Ground-space overlaps and the gap of the q-deformed AKLT chain at q = 5/2

On an infinite chain with the spin-1 states |+⟩, |0⟩, |−⟩, Ω has amplitudes ⋯A(s₁)A(s₂)⋯, where
A(+) = [[0,29], [0,0]]
A(0) = [[4,0], [0,−25]]
A(−) = [[0,0], [−10,0]]
In H = Σhᵢ, each h projects 2 adjacent sites on the kernel of their density matrix in Ω. Bound the bulk gap Δ.

All bounds are rounded outwards (lower ones down, upper ones up). Percentages come from the printed bounds.

The entries of A(s₁)A(s₂) give the 2-site states that occur in Ω:
(1,1): −290|+−⟩ + 16|00⟩
(1,2): −725|+0⟩ + 116|0+⟩
(2,1): 250|0−⟩ − 40|−0⟩
(2,2): 625|00⟩ − 290|−+⟩
They span 4 of 9 dimensions. Products of length 2 span all 2×2 matrices and 3 sites have exactly 4 zero-energy states. So on any longer stretch those differ only by their end indices, and Ω is the infinite chain's only one.

Lower bounds. Let εₘ be the least nonzero level of m consecutive terms with open ends. Terms more than 1 apart commute, so their products are ≥ 0, and ‖h‖ ≤ 1. Squaring the block and adding its translates, as Knabe did, then gives Δ ≥ (mεₘ − 1)/(m − 1). Gosset and Mozgunov's weights j(m + 1 − j) on the terms give (25/18)(ε₃ − 3/10) at m = 3. A semidefinite program also finds a γ for which H² − γH splits into positive m-term pieces and positive distant products, so Δ ≥ γ.
m | largest matrix | εₘ ≥ | Knabe | Gosset–Mozgunov | unknowns in the program | γ | seconds
2 | 7 | 0.8439 | 0.6878 | 0.6878 | 5 | 0.6879 | 0.02
3 | 19 | 0.7959 | 0.693 | 0.688 | 59 | 0.7292 | 0.04
4 | 51 | 0.7737 | 0.698 | 0.682 | 525 | 0.730628 | 0.2
5 | 141 | 0.7613 | 0.701 | 0.676 | – | not run | 0.03
6 | 393 | 0.7536 | 0.704 | 0.6704 | – | not run | 0.3

The transfer map E(X) = ΣA(s)XA(s)ᵀ is [[16,841], [100,625]] on X₁₁,X₂₂ and −100 on X₁₂ (likewise transposed). From (x + 100)³(x − 741) = 0 its top eigenvalue is λ = 741, with left eigenvector L = diag(4, 29) and right R = diag(29, 25). The next in modulus is −100, so the correlation length is 0.499.

Inner products of n-site ground states are entries of Eⁿ. They fix δ = ‖G_XY G_YZ − G_XYZ‖, where G projects on the zero-energy states of adjacent stretches X, Y, Z. Following Fannes, Nachtergaele and Werner, cover the chain by blocks XY of m terms, s = |X| = |Z| sites apart. Each is at least εₘ(1 − G), and those projectors add up to an operator with gap at least 1 − 2δ. Averaging over the s placements gives Δ ≥ (s/m)εₘ(1 − 2δ):
2+1+2 sites: δ ≤ 0.153, Δ ≥ (2/2)·0.8439·0.694 ≥ 0.585
2+2+2 sites: δ ≤ 0.0203, Δ ≥ (2/3)·0.7959·0.9594 ≥ 0.509
3+2+3 sites: δ ≤ 0.0183, Δ ≥ (3/4)·0.7737·0.9634 ≥ 0.559
3+3+3 sites: δ ≤ 0.00247, Δ ≥ (3/5)·0.7613·0.99506 ≥ 0.454
4+3+4 sites: δ ≤ 0.00247, Δ ≥ (4/6)·0.7536·0.99506 ≥ 0.499
Nachtergaele's martingale method instead sorts an excitation by the leftmost site Z at which it leaves the ground space. If YZ has n sites and m terms, X is infinite and δ√n < 1, then Δ ≥ εₘ(1 − δ√n)²/m:
∞+2+1 sites: δ ≤ 0.0194, δ√3 ≤ 0.034, Δ ≥ 0.8439·0.966²/2 ≥ 0.393
∞+3+1 sites: δ ≤ 0.00262, δ√4 ≤ 0.006, Δ ≥ 0.7959·0.994²/3 ≥ 0.262
∞+4+1 sites: δ ≤ 0.000354, δ√5 ≤ 0.001, Δ ≥ 0.7737·0.999²/4 ≥ 0.193
∞+5+1 sites: δ ≤ 0.000048, δ√6 ≤ 0.001, Δ ≥ 0.7613·0.999²/5 ≥ 0.151
∞+6+1 sites: δ ≤ 0.000007, δ√7 ≤ 0.001, Δ ≥ 0.7536·0.999²/6 ≥ 0.125

One site has density matrix [[100,0,0], [0,541,0], [0,0,100]]/741. A single mode Σₓe^(ikx)(Oₓ − ⟨O⟩)Ω is orthogonal to Ω, so Δ is at most its energy f/S, where f and S are the Fourier sums over all x of ⟨O₀†HOₓ⟩ and of the connected Cₓ = ⟨O₀†Oₓ⟩. Cₓ and S come from unrounded values. Leaving out each O that repeats a bound:
O | ⟨O⟩ | C₀, C₁, C₂ | f | k | S | Δ ≤
Sᶻ | 0 | 200/741, −0.153, 0.0207 | 0.2286 − 0.2286 cos k | π | 400/641 | 0.733
|+⟩⟨+| | 100/741 | 0.117, −0.0182, 0.00246 | 0.1143 − 0.005682 cos k | π | 0.1588 | 0.756
|+⟩⟨0| | 0 | 541/741, −0.0182, 0.00246 | 0.73255 + 0.15418 cos k | π | 0.77220 | 0.749
|+⟩⟨−| | 0 | 100/741, 0, 0 | 0.264 − 0.00568 cos k | 0 | 100/741 | 1.92
|0⟩⟨+| | 0 | 100/741, −0.0182, 0.00246 | 0.150 − 0.00645 cos k | π | 0.177 | 0.884
|0⟩⟨0| | 541/741 | 0.197, 0.0803, −0.0108 | 0.229 + 0.206 cos k | 2π/3 | 0.131 | 0.962
Optimizing a plane wave of one tensor that replaces the A's on 1, 2, 3, 4, 5 sites (8, 24, 72, 216, 648 parameters, 1 s) gives Δ ≤ 0.7326, 0.730633, 0.730632, 0.730632, 0.730632 at k = π.

So 0.730628 ≤ Δ ≤ 0.730632, a width of under 0.001% of the upper bound. Overlapping blocks reach 80% of the upper bound, and the martingale method 54%.